A particle on a graph of seven sites and seven bonds with two leads

A particle hops with amplitude −1 along the bonds 1–2, 2–3, 2–4, 3–4, 4–5, 5–6, 5–7, and along semi-infinite chains: one at site 3 and one at site 4. The graph's sites have energies ε, and the chains' sites 0. Is the bottom of the spectrum, E₀, a bound state below the band edge −2?
  (a) ε = (0, 0, 0, 0, 1, 0, 1)
  (b) ε = (0, 0, 0, 0, 0, 0, 0)
  (c) ε = (2, 2, 2, 2, 1, 0, 1)
  (d) ε = (1, 0, 0, 0, 0, 1, 1)

Bounds are rounded outwards (lower ones down, upper ones up). Percentages come from the rounded numbers as printed.

(a) No hopping is positive, so for any positive ψ, H minus the ratios Hψ/ψ is a sum of squares. The least ratio is therefore a lower bound, even if ψ is not normalizable. Let ψ change by a factor x with each step out along a chain, where the ratio is then −x − 1/x. With x = 1/2 and ψ = (10, 25, 26, 29, 10, 4, 3), Hψ on the graph is
  −25, −10 − 26 − 29 = −65, −25 − 29 − 13 = −67, −25 − 26 − 10 − 29/2 = −151/2, 10 − 29 − 4 − 3 = −26, −10, 3 − 10 = −7
The least ratio is −151/58 there and −5/2 outside, so E₀ ≥ −151/58 ≥ −2.6035.

For an upper bound, take x = 1/2 and ψ = (3, 8, 8, 9, 3, 1, 1). A chain at site i has the amplitudes ψᵢx, ψᵢx², …, which add ψᵢ²x²/(1 − x²) to the squared norm and −2ψᵢ²x/(1 − x²) to the energy. Over the chains Σψᵢ² = 145, so ⟨H⟩ = [−2(24 + 64 + 72 + 72 + 27 + 3 + 3) + 9 + 1 − 145·(4/3)]/[229 + 145·(1/3)] = −535/208 ≤ −2.5721. As that is below −2, the particle binds.

Hence −2.6035 ≤ E₀ ≤ −2.5721, a gap of 5.5% of the trial state's binding energy (2.5721 − 2 = 0.5721). Numerically (uncertified) E₀ ≈ −2.5741, so the lower bound has 94% of the slack.

(b) With x = 1/2 and ψ = (9, 24, 25, 30, 16, 6, 6), Hψ is
  −24, −9 − 25 − 30 = −64, −24 − 30 − 25/2 = −133/2, −24 − 25 − 16 − 15 = −80, −30 − 6 − 6 = −42, −16, −16
The least ratio is −8/3 there and −5/2 outside, so E₀ ≥ −8/3 ≥ −2.6667.

For an upper bound, take x = 1/2 and ψ = (2, 5, 5, 6, 3, 1, 1). Over the chains Σψᵢ² = 61, so ⟨H⟩ = [−2(10 + 25 + 30 + 30 + 18 + 3 + 3) − 61·(4/3)]/[101 + 61·(1/3)] = −479/182 ≤ −2.6318. As that is below −2, the particle binds.

Hence −2.6667 ≤ E₀ ≤ −2.6318, a gap of 5.5% of the trial state's binding energy (2.6318 − 2 = 0.6318). Numerically E₀ ≈ −2.6362, so the lower bound has 87% of the slack.

(c) With x = 1 and ψ = (1, 2, 2, 3, 3, 2, 2), Hψ is
  2 − 2 = 0, 4 − 1 − 2 − 3 = −2, 4 − 2 − 3 − 2 = −3, 6 − 2 − 2 − 3 − 3 = −4, 3 − 3 − 2 − 2 = −4, −3, 2 − 3 = −1
The least ratio is −3/2 there and −2 outside, so E₀ ≥ −2. So nothing binds below the band. Long waves on a chain approach −2, so E₀ = −2.

(d) With x = 1/2 and ψ = (5, 16, 17, 20, 10, 3, 3), Hψ is
  5 − 16 = −11, −5 − 17 − 20 = −42, −16 − 20 − 17/2 = −89/2, −16 − 17 − 10 − 10 = −53, −20 − 3 − 3 = −26, 3 − 10 = −7, 3 − 10 = −7
The least ratio is −53/20 there and −5/2 outside, so E₀ ≥ −2.65.

For an upper bound, take x = 1/2 and ψ = (2, 7, 7, 8, 4, 1, 1). Over the chains Σψᵢ² = 113, so ⟨H⟩ = [−2(14 + 49 + 56 + 56 + 32 + 4 + 4) + 4 + 1 + 1 − 113·(4/3)]/[184 + 113·(1/3)] = −1724/665 ≤ −2.5924. As that is below −2, the particle binds.

Hence −2.65 ≤ E₀ ≤ −2.5924, a gap of 9.7% of the trial state's binding energy (2.5924 − 2 = 0.5924). Numerically E₀ ≈ −2.5978, so the lower bound has 91% of the slack.